Spin conditions in density-matrix bounds: 1,2,3-triazine (C₃H₃N₃) with C2–H2 at 1.3 Å, (6e, 6o)

The model geometry is planar C2v, with these bond lengths in Å: C1–C2, C1–C3 1.39; C2–N1, C3–N3 1.33; N1–N2, N2–N3 1.29; C1–H1 1.08; C2–H2, C3–H3 1.08. Angles: C3–C1–C2 115°, N1–C2–C1 121°, H2–C2–C1 123°. From there C2–H2 is set to 1.3 Å, the pieces moving rigidly. H is the Coulomb Hamiltonian of 6 electrons in the 6 natural orbitals of a CASSCF/6-31G solution, averaged equally over ³A′ and ¹A′, with 18 inner orbitals (16 a′, 2 a″) kept full. This finite model is defined by its integrals in double precision, and its lower bounds say nothing about the continuum.

Orbitals (Cs labels; main atomic weights):
1 (a′): σ(C2–N1); N1 2p 52%, C2 2p 27%
2 (a′): σ(C2–H2); H2 1s 44%, C2 2p 41%
3 (a″): π(C2–N1); N1 2p 42%, C2 2p 37%
4 (a″): π*(C2–N1); C2 2p 39%, N1 2p 36%
5 (a′): σ*(C2–H2); H2 1s 54%, C2 2p 24%
6 (a′): σ*(C2–N1); C2 2p 36%, N1 2p 28%, C2 2s 15%

The determinant Φ with occupations |221100⟩ and unpaired spins up lies at −278.2333 hartree. E is H's lowest triplet eigenvalue, in millihartree (mEh) from there, and −E will be called the correlation energy. How much does each way of imposing the spin tighten the lower bound, and can the bounds order the triplet and the singlet of this H?

Energy bounds are rounded outwards (lower ones down, upper ones up). The gaps and percentages that follow come from the printed numbers.

⟨H⟩ is linear in the one- and two-electron density matrices (the moments), so its minimum under conditions that every state obeys is a lower bound, here certified in interval arithmetic. The minimizing moments are called the optimum. With annihilators a, occupations n = a†a and their total N, ⟨B†B⟩ ≥ 0 for any linear combination B of monomials aa (D), a†a† (Q) or a†a (G). For aaa (T1) or a†aa (T2), the three-electron terms cancel in ⟨B†B + BB†⟩ ≥ 0. T2′ is ⟨B†B + CC†⟩ ≥ 0, where C is of type a†aa and B adds single annihilators to it.

Full CI (93 ³A′ functions) gives a state Ψ with the leading weights |221100⟩ 0.967, |201120⟩ 0.016, |021102⟩ 0.0057, |211110⟩ 0.0027, |212010⟩ 0.0025, |122001⟩ 0.0017 and occupations 1.983, 1.959, 1.004, 0.996, 0.041, 0.016. Ψ proves E ≤ −43.731 and is numerically exact, so a lower bound's gap to that is its own slack. The lowest singlet (¹A′, led by |222000⟩ 0.945, |220200⟩ 0.021) is at most −262.499, the lowest quintet (⁵A′, led by |211110⟩ 0.988, |011112⟩ 0.0060) is at most 395.6 and the lowest septet (⁷A′, led by |111111⟩ 1.00) is at most 1245.2.

With only ⟨X(N − 6)⟩ = 0, for X = 1 or a†a, every spin is admitted, so the singlet caps the bound at −262.499. ⟨X(S_z − 1)⟩ = 0 admits every S ≥ 1. ⟨S²⟩ = 2 on spin-averaged moments admits mixtures, such as 2/3 singlet and 1/3 quintet (2/3×0 + 1/3×6 = 2). Those trial states give 2/3×(−262.499) + 1/3×395.6 ≈ −43.1, which is close to E. One can also fix ⟨S²⟩ together with any S_z of the triplet. In the top component, S_z = 1, which is Ψ's and has 4 ↑ and 2 ↓ electrons, ⟨S₋S₊⟩ = 2 − 1×2 = 0, so ⟨XS₊⟩ = 0 as well.

Lower bounds on E, with gaps over the correlation energy:
imposed | moments | DQG | DQG+T1 | DQG+T1+T2′ | seconds | ⟨S²⟩ at DQG
no spin | 204 | −268 (513%) | −264 (504%) | −263 (501%) | 0.06/0.1/0.8 | 0.00
S², averaged | 204 | −71.7 (64%) | −47.14 (7.8%) | −46.39 (6.1%) | 0.08/0.2/0.9 | 2.00
S_z = 1 alone | 500 | −45.189 (3.3%) | −43.874 (0.33%) | −43.743 (0.027%) | 0.2/0.6/3.3 | 2.00
S², S_z = 0 | 500 | −71.7 (64%) | −47.07 (7.6%) | −46.33 (5.9%) | 0.3/0.4/2.8 | 2.00
S², S_z = 1, S₊ | 500 | −45.157 (3.3%) | −43.866 (0.31%) | −43.742 (0.025%) | 0.3/0.7/3.0 | 2.00

The top component closes 95% of the averaged DQG gap. In a true triplet, the projection theorem gives that component's n↑, n↓ = n/2 ± 1/2 ⟨s·S⟩ for an orbital with occupation n and spin s. At the DQG optima (uncertified):
orbital | n↑, n↓ in Ψ | top component | averaged n | averaged ⟨s·S⟩ | implied n↑, n↓
1 | 0.993, 0.990 | 0.993, 0.990 | 1.949 | 0.050 | 1.000, 0.950
2 | 0.982, 0.977 | 0.981, 0.976 | 1.813 | 0.222 | 1.018, 0.796
3 | 0.999, 0.005 | 0.999, 0.006 | 1.359 | 0.733 | 1.046, 0.313
4 | 0.994, 0.002 | 0.994, 0.002 | 0.648 | 0.738 | 0.693, −0.045
5 | 0.023, 0.018 | 0.024, 0.018 | 0.186 | 0.220 | 0.203, −0.017
6 | 0.009, 0.007 | 0.010, 0.008 | 0.046 | 0.038 | 0.042, 0.004
No triplet has n₂↑ = 1.018, n₃↑ = 1.046, n₄↓ = −0.045 or n₅↓ = −0.017.

Even in the top component, the DQG optimum violates T1, for example on orbitals 1 [σ(C2–N1)], 2 [σ(C2–H2)], 5 [σ*(C2–H2)] and 6 [σ*(C2–N1)]. Take B₁ = a₆↑a₂↓a₁↑ and B₂ = a₆↑a₅↑a₁↓ (braces are anticommutators).
rounded mean of | Ψ | DQG
{B₁†, B₁} = n₁↑n₂↓n₆↑ + (1−n₁↑)(1−n₂↓)(1−n₆↑) = 1 − n₁↑ − n₂↓ − n₆↑ + n₁↑n₂↓ + n₁↑n₆↑ + n₂↓n₆↑ | 0.0024 | 0.0022
{B₂†, B₂} = n₁↓n₅↑n₆↑ + (1−n₁↓)(1−n₅↑)(1−n₆↑) | 0.0003 | −0.0001
{B₁†, B₂} = [n₆↑ + (1−n₆↑)]a†₁↑a†₂↓a₅↑a₁↓ = a†₁↑a†₂↓a₅↑a₁↓ | 0.0001 | 0.0009
The last column's −0.0001 for B₂ is already impossible, and the cross term makes it worse. For B = B₁ − 2B₂, ⟨B†B + BB†⟩ = 0.0022 − 4×0.0001 − 4×0.0009 = −0.0018, against 0.0032 in Ψ. Alone, this 2×2 block gives E ≥ −45.153, closing 0.3% of the gap.

There too, the DQG optimum violates T2, for example on orbitals 2 [σ(C2–H2)], 3 [π(C2–N1)], 4 [π*(C2–N1)] and 5 [σ*(C2–H2)]. Take B₁ = a†₂↓a₄↓a₃↓ and B₂ = a†₅↑a₄↑a₃↓.
rounded mean of | Ψ | DQG
{B₁†, B₁} = (1−n₂↓)n₃↓n₄↓ + n₂↓(1−n₃↓)(1−n₄↓) = n₂↓ − n₂↓n₃↓ − n₂↓n₄↓ + n₃↓n₄↓ | 0.9750 | 0.9744
{B₂†, B₂} = n₃↓n₄↑(1−n₅↑) + (1−n₃↓)(1−n₄↑)n₅↑ | 0.0009 | 0.0004
{B₁†, B₂} = [n₃↓ + (1−n₃↓)]a†₄↓a†₅↑a₄↑a₂↓ = a†₄↓a†₅↑a₄↑a₂↓ | −0.0289 | −0.0279
In the last column the cross term's size exceeds the Cauchy–Schwarz limit √(0.9744×0.0004) = 0.0197. For B = B₁ + 25B₂, ⟨B†B + BB†⟩ = 0.9744 + 625×0.0004 − 50×0.0279 = −0.1706, against 0.0925 in Ψ. Alone, this 2×2 block gives E ≥ −45.154, closing 0.2% of the gap.

With averaged moments, the DQG optimum violates T1, for example on orbitals 2 [σ(C2–H2)], 3 [π(C2–N1)] and 5 [σ*(C2–H2)]. Take B₁ = a₅↓a₃↑a₂↑ and B₂ = a₅↑a₃↓a₂↑.
rounded mean of | averaged Ψ | DQG
{B₁†, B₁} = n₂↑n₃↑n₅↓ + (1−n₂↑)(1−n₃↑)(1−n₅↓) = 1 − n₂↑ − n₃↑ − n₅↓ + n₂↑n₃↑ + n₂↑n₅↓ + n₃↑n₅↓ | 0.002 | 0.019
{B₂†, B₂} = n₂↑n₃↓n₅↑ + (1−n₂↑)(1−n₃↓)(1−n₅↑) | 0.003 | 0.007
{B₁†, B₂} = [n₂↑ + (1−n₂↑)]a†₃↑a†₅↓a₅↑a₃↓ = a†₃↑a†₅↓a₅↑a₃↓ | 0.000 | 0.030
In the last column the cross term's size exceeds the Cauchy–Schwarz limit √(0.019×0.007) = 0.012. For B = B₁ − B₂, ⟨B†B + BB†⟩ = 0.019 + 0.007 − 2×0.030 = −0.034, against 0.005 in the averaged Ψ.

The singlet is bounded with averaged moments and ⟨S²⟩ = 0. With the top component's bounds and the two trial energies, that encloses its height above the triplet.
conditions | singlet ≥ | at least | at most
DQG | −267.46 | −267.46 − (−43.731) = −223.729 | −262.499 − (−45.157) = −217.342
DQG+T1 | −263.463 | −263.463 − (−43.731) = −219.732 | −262.499 − (−43.866) = −218.633
DQG+T1+T2′ | −262.681 | −262.681 − (−43.731) = −218.950 | −262.499 − (−43.742) = −218.757
DQG proves that the singlet is the lower of the two in these orbitals, and the last rung pins the splitting to a width of 0.193, or 0.088% of the trial energies' difference.